Which excitation classes a density-matrix bound needs: hydrogen peroxide (HOOH) with O1–H1 at 1.6 Å, (6e, 6o)

The model geometry is C2, with these bond lengths in Å: O1–O2 1.42; O1–H1, O2–H2 0.97. Angle: H1–O1–O2 101°. Dihedral: H1–O1–O2–H2 −117°. From there O1–H1 is set to 1.6 Å, the pieces moving rigidly. H is the Coulomb Hamiltonian of 6 electrons in the 6 natural orbitals of a singlet CASSCF/cc-pVDZ solution, with 6 inner orbitals kept full. This finite model is defined by its integrals in double precision, and its lower bounds say nothing about the continuum.

Orbitals (main atomic weights):
1: σ(O2–H2); O2 2p 65%, H2 1s 29%
2: σ(O1–O2); O1 2p 50%, O2 2p 48%
3: σ(O1–H1); O1 2p 59%, H1 1s 40%
4: σ*(O1–H1); H1 1s 58%, O1 2p 38%
5: σ*(O1–O2); O1 2p 44%, O2 2p 43%
6: σ*(O2–H2); H2 1s 60%, O2 2p 22%, non-valence 10%

The determinant Φ with occupations |222000⟩ lies at −150.6377 hartree. E is H's lowest singlet eigenvalue, in millihartree (mEh) from there, and −E will be called the correlation energy. If operators are sorted by whether each index is filled or empty in Φ, which classes tighten the lower bound?

Energy bounds are rounded outwards (lower ones down, upper ones up). The gaps and percentages that follow come from the printed numbers.

⟨H⟩ is linear in the one- and two-electron density matrices (the moments), so its minimum under conditions that every state obeys is a lower bound, here certified in interval arithmetic. The minimizing moments are called the optimum. With annihilators a, occupations n = a†a and their total N, ⟨B†B⟩ ≥ 0 for any linear combination B of monomials aa (D), a†a† (Q) or a†a (G). For aaa (T1) or a†aa (T2), the three-electron terms cancel in ⟨B†B + BB†⟩ ≥ 0. The moments are spin-invariant, and obey the sum rules ⟨X(N − 6)⟩ = ⟨XS_z⟩ = 0 for X = 1 or a†a.

Full CI (175 singlet functions) gives a state Ψ with the leading weights |222000⟩ 0.860, |220200⟩ 0.093, |202020⟩ 0.024, |022002⟩ 0.0081, |211110⟩ 0.0051, |200220⟩ 0.0033 and occupations 1.976, 1.935, 1.799, 0.201, 0.065, 0.023. Ψ proves E ≤ −154.054 and is numerically exact, so a lower bound's gap to that is its own slack. DQG gives E ≥ −160.98 in 0.2 s, a gap of 6.926 mEh, or 4.5% of the correlation energy.

Write o for an annihilator on the filled orbitals 1, 2 and 3, and v for one on the empty 4, 5 and 6. The column Φ has ⟨B†B⟩, or ⟨B†B + BB†⟩, in Φ for a monomial B on distinct spin orbitals. Moments are uncertified. Barring one class of monomials from the B of DQG gives:
class | monomials | Φ | E ≥ without it | factor on the gap
oo (D) | C(6,2) = 15 | 1 | −163.55 | ×1.37
ov (D) | 6×6 = 36 | 0 | −162.06 | ×1.16
vv (D) | C(6,2) = 15 | 0 | −163.57 | ×1.37
o†o† (Q) | C(6,2) = 15 | 0 | −163.15 | ×1.31
o†v† (Q) | 6×6 = 36 | 0 | −161.58 | ×1.09
v†v† (Q) | C(6,2) = 15 | 1 | −163.11 | ×1.31
o†o (G) | 6×6 = 36 | 0 | −326.3 | ×24.9
o†v (G) | 6×6 = 36 | 0 | −435 | ×40.6
v†o (G) | 6×6 = 36 | 1 | −428 | ×39.6
v†v (G) | 6×6 = 36 | 0 | −353.9 | ×28.9

Without vv, the optimum violates D, for example on orbitals 3 [σ(O1–H1)], 4 [σ*(O1–H1)] and 5 [σ*(O1–O2)]. Take B₁ = a₃↓a₃↑, B₂ = a₄↓a₄↑ and B₃ = a₅↓a₅↑.
rounded mean of | Ψ | optimum
B₁†B₁ = n₃↑n₃↓ | 0.897 | 0.896
B₂†B₂ = n₄↑n₄↓ | 0.098 | 0.100
B₃†B₃ = n₅↑n₅↓ | 0.028 | 0.032
B₁†B₂ = a†₃↑a†₃↓a₄↓a₄↑ | −0.296 | −0.299
B₁†B₃ = a†₃↑a†₃↓a₅↓a₅↑ | −0.006 | −0.042
B₂†B₃ = a†₄↑a†₄↓a₅↓a₅↑ | 0.003 | −0.014
For B = B₁ + 3B₂ + 2B₃, the last column gives ⟨B†B⟩ = 0.896 + 9×0.100 + 4×0.032 − 6×0.299 − 4×0.042 − 12×0.014 = −0.206, against 0.127 in Ψ.

Without o†o†, the optimum violates Q, for example on orbitals 1 [σ(O2–H2)], 3 [σ(O1–H1)] and 4 [σ*(O1–H1)]. Take B₁ = a†₁↑a†₁↓ and B₂ = a†₃↑a†₄↓.
rounded mean of | Ψ | optimum
B₁†B₁ = (1−n₁↑)(1−n₁↓) = 1 − n₁↑ − n₁↓ + n₁↑n₁↓ | 0.010 | 0.011
B₂†B₂ = (1−n₃↑)(1−n₄↓) = 1 − n₃↑ − n₄↓ + n₃↑n₄↓ | 0.002 | 0.001
B₁†B₂ = a₁↓a₁↑a†₃↑a†₄↓ = a†₃↑a†₄↓a₁↓a₁↑ | 0.000 | −0.019
In the last column the cross term's size exceeds the Cauchy–Schwarz limit √(0.011×0.001) = 0.003. For B = B₁ + B₂, ⟨B†B⟩ = 0.011 + 0.001 − 2×0.019 = −0.026, against 0.012 in Ψ.

Without o†v, the optimum violates G, for example on orbitals 2 [σ(O1–O2)], 3 [σ(O1–H1)], 4 [σ*(O1–H1)] and 5 [σ*(O1–O2)]. Take B₁ = a†₄↑a₃↑, B₂ = a†₃↓a₄↓ and B₃ = a†₂↑a₅↑.
rounded mean of | Ψ | optimum
B₁†B₁ = n₃↑(1−n₄↑) = n₃↑ − n₃↑n₄↑ | 0.898 | 0.855
B₂†B₂ = (1−n₃↓)n₄↓ = n₄↓ − n₃↓n₄↓ | 0.100 | 0.135
B₃†B₃ = (1−n₂↑)n₅↑ = n₅↑ − n₂↑n₅↑ | 0.031 | 0.106
B₁†B₂ = a†₃↑a₄↑a†₃↓a₄↓ = a†₃↑a†₃↓a₄↓a₄↑ | −0.296 | −0.343
B₁†B₃ = a†₃↑a₄↑a†₂↑a₅↑ = −a†₂↑a†₃↑a₅↑a₄↑ | −0.015 | −0.288
B₂†B₃ = a†₄↓a₃↓a†₂↑a₅↑ = −a†₂↑a†₄↓a₅↑a₃↓ | 0.007 | −0.004
For B = B₁ + B₂ + B₃, the last column gives ⟨B†B⟩ = 0.855 + 0.135 + 0.106 − 2×0.343 − 2×0.288 − 2×0.004 = −0.174, against 0.421 in Ψ.

Now add one three-index class to DQG. An eigenvalue is the least value of a condition's mean square over B with coefficients of norm 1, here at the DQG optimum (– if above −10⁻⁵).
class | monomials | Φ | eigenvalue | E ≥ | gap closed
ooo (T1) | C(6,3) = 20 | 1 | – | −160.98 | 0%
oov (T1) | C(6,2)×6 = 90 | 0 | −0.0065 | −157.54 | 50%
ovv (T1) | 6×C(6,2) = 90 | 0 | −0.0068 | −157.69 | 48%
vvv (T1) | C(6,3) = 20 | 1 | – | −160.98 | 0%
o†oo (T2) | 6×C(6,2) = 90 | 0 | −0.0011 | −160.89 | 1.3%
o†ov (T2) | 6×6×6 = 216 | 0 | −0.0087 | −157.64 | 48%
o†vv (T2) | 6×C(6,2) = 90 | 1 | – | −160.98 | 0%
v†oo (T2) | 6×C(6,2) = 90 | 1 | – | −160.98 | 0%
v†ov (T2) | 6×6×6 = 216 | 0 | −0.0089 | −157.63 | 48%
v†vv (T2) | 6×C(6,2) = 90 | 0 | −0.00087 | −160.94 | 0.6%

Within oov, the DQG optimum violates T1, for example on orbitals 2 [σ(O1–O2)], 3 [σ(O1–H1)], 4 [σ*(O1–H1)] and 5 [σ*(O1–O2)]. Take B₁ = a₅↑a₃↓a₃↑ and B₂ = a₄↑a₃↑a₂↓ (braces are anticommutators).
rounded mean of | Ψ | DQG
{B₁†, B₁} = n₃↑n₃↓n₅↑ + (1−n₃↑)(1−n₃↓)(1−n₅↑) = 1 − n₃↑ − n₃↓ − n₅↑ + n₃↑n₃↓ + n₃↑n₅↑ + n₃↓n₅↑ | 0.121 | 0.118
{B₂†, B₂} = n₂↓n₃↑n₄↑ + (1−n₂↓)(1−n₃↑)(1−n₄↑) | 0.001 | 0.000
{B₁†, B₂} = −[n₃↑ + (1−n₃↑)]a†₃↓a†₅↑a₄↑a₂↓ = −a†₃↓a†₅↑a₄↑a₂↓ | 0.012 | 0.021
For B = B₁ − 4B₂, the last column gives ⟨B†B + BB†⟩ = 0.118 + 16×0.000 − 8×0.021 = −0.050, against 0.041 in Ψ. Alone, this 2×2 block gives E ≥ −160.55, closing 6.2% of the gap.

Two classes in the same B also bring their cross terms. The best six of the 21 pairs within T1 or T2:
pair | their separate shares | E ≥ | gap closed
o†ov with v†ov | 48% and 48% | −156.67 | 62%
oov with ovv | 50% and 48% | −156.69 | 62%
o†oo with v†ov | 1.3% and 48% | −156.93 | 58%
o†vv with v†ov | 0% and 48% | −156.95 | 58%
o†ov with v†vv | 48% and 0.6% | −156.96 | 58%
o†ov with v†oo | 48% and 0% | −157.01 | 57%

Across o†ov and v†ov, the DQG optimum violates T2, for example on orbitals 3 [σ(O1–H1)], 4 [σ*(O1–H1)] and 5 [σ*(O1–O2)]. Take B₁ = a†₅↓a₅↑a₃↑ and B₂ = a†₃↓a₄↑a₃↑.
rounded mean of | Ψ | DQG
{B₁†, B₁} = n₃↑n₅↑(1−n₅↓) + (1−n₃↑)(1−n₅↑)n₅↓ = n₅↓ + n₃↑n₅↑ − n₃↑n₅↓ − n₅↑n₅↓ | 0.00545 | 0.00596
{B₂†, B₂} = n₃↑(1−n₃↓)n₄↑ + (1−n₃↑)n₃↓(1−n₄↑) | 0.00136 | 0.00003
{B₁†, B₂} = [n₃↑ + (1−n₃↑)]a†₃↓a†₅↑a₅↓a₄↑ = a†₃↓a†₅↑a₅↓a₄↑ | 0.00002 | 0.00091
In the last column the cross term's size exceeds the Cauchy–Schwarz limit √(0.00596×0.00003) = 0.00042. For B = B₁ − 5B₂, ⟨B†B + BB†⟩ = 0.00596 + 25×0.00003 − 10×0.00091 = −0.00239, against 0.03925 in Ψ. Alone, this 2×2 block gains next to nothing.

Across oov and ovv, the DQG optimum violates T1, for example on orbitals 2 [σ(O1–O2)], 3 [σ(O1–H1)], 4 [σ*(O1–H1)] and 5 [σ*(O1–O2)]. Take B₁ = a₅↑a₃↓a₂↑ and B₂ = a₅↑a₄↑a₂↓.
rounded mean of | Ψ | DQG
{B₁†, B₁} = n₂↑n₃↓n₅↑ + (1−n₂↑)(1−n₃↓)(1−n₅↑) = 1 − n₂↑ − n₃↓ − n₅↑ + n₂↑n₃↓ + n₂↑n₅↑ + n₃↓n₅↑ | 0.00169 | 0.00062
{B₂†, B₂} = n₂↓n₄↑n₅↑ + (1−n₂↓)(1−n₄↑)(1−n₅↑) | 0.00235 | 0.00050
{B₁†, B₂} = [n₅↑ + (1−n₅↑)]a†₂↑a†₃↓a₄↑a₂↓ = a†₂↑a†₃↓a₄↑a₂↓ | 0.00003 | −0.00087
In the last column the cross term's size exceeds the Cauchy–Schwarz limit √(0.00062×0.00050) = 0.00056. For B = B₁ + B₂, ⟨B†B + BB†⟩ = 0.00062 + 0.00050 − 2×0.00087 = −0.00062, against 0.00410 in Ψ. Alone, this 2×2 block gains next to nothing.

From the best pair, classes are added according to the eigenvalue that they expose at the last optimum.
added | eigenvalue | spin-adapted operators | E ≥ | gap over −E | DQG gap closed | seconds
o†ov, v†ov | −0.0090 | 162 | −156.67 | 1.7% | 62% | 0.7
v†oo | −0.0019 | 198 | −156.002 | 1.3% | 72% | 0.8
v†vv | −0.0012 | 234 | −155.031 | 0.63% | 86% | 1.2
o†vv | −0.00041 | 270 | −154.793 | 0.48% | 89% | 1.7
o†oo | −0.00031 | 306 | −154.522 | 0.30% | 93% | 1.7
ooo, oov, ovv, vvv | not calculated | 396 | −154.518 | 0.30% | 93% | 2.4

With 41% of the operators, o†ov and v†ov bring 67% of what all of T1 and T2 bring.